Sobolev-type inequalities for a Coulomb-plus-linear potential in three dimensions

A particle in three dimensions has H = −∇² + V with V = 4r − 16/r (ħ²/2m = 1). E₀ is its lowest energy. Bound E₀ from below by integrals over the classically allowed region.

Bounds are rounded outwards (lower ones down, upper ones up), and integrals are rounded up. Gaps and percentages come from the rounded numbers as printed.

The ground state has no node, so work among radial states. Here ∇²ψ = ψ″ + 2ψ′/r, with weight r².

On the line, a well −v binds with energy at most κ², where κ^(2p − 1) = Cₚ∫vᵖ, C₁ = 1/2, C₂ = 3/16 and C₃ = 5/36 (Keller's sharp form of Sobolev's inequality). In the variable ln r, H ≥ μ says that the well r²(μ − V) binds with κ ≤ 1/2. V increases, so for μ = V(R) it is enough that Cₚ∫r^(2p − 1)(μ − V)ᵖ dr over (0, R) is at most (1/2)^(2p − 1).

With r = Rs, μ − V = a(1 − s) + b(1/s − 1), where a = 4R and b = 16/R. Let Iₚ = ∫r^(2p − 1)(μ − V)ᵖ over (0, R).

I₁ = R²(a/6 + b/2) = 2R³/3 + 8R. At R = 0.1225, with each term rounded up, that is at most 0.0013 + 0.98 = 0.9813, within the allowed 1, so E₀ ≥ 4·0.1225 − 16/0.1225 > −130.13.

I₂ = R⁴(a²/60 + ab/15 + b²/12) = 4R⁶/15 + 64R⁴/15 + 64R²/3. At R = 0.175, with each term rounded up, that is at most 0.0001 + 0.0041 + 0.6534 = 0.6576, within the allowed 2/3, so E₀ ≥ 4·0.175 − 16/0.175 = −6351/70 > −90.73.

I₃ = R⁶(a³/504 + 3a²b/280 + 3ab²/140 + b³/60) = 8R⁹/63 + 96R⁷/35 + 768R⁵/35 + 1024R³/15. At R = 0.1475, with each term rounded up, that is at most 0.0001 + 0.0001 + 0.0016 + 0.2191 = 0.2209, within the allowed 9/40, so E₀ ≥ 4·0.1475 − 16/0.1475 > −107.89.

Upper bound. The mean energy of any trial state is at least E₀. The state ψ = e^(−ar) has ⟨rⁿ⁺¹⟩/⟨rⁿ⟩ = (n + 3)/(2a), and kinetic energy a². So ⟨H⟩ = a² + 6/a − 16a, which has a minimum near a = 8.05, and a = 8 gives E₀ ≤ 64 + 3/4 − 128 = −253/4 = −63.25.

So −90.73 ≤ E₀ ≤ −63.25, a gap of 42% of the kinetic energy (64.7). Numerically (uncertified) E₀ ≈ −63.253. On the same scale the lower bounds −130.13, −90.73 and −107.89 miss it by 103%, 42% and 69%, and the upper by 0.0046%.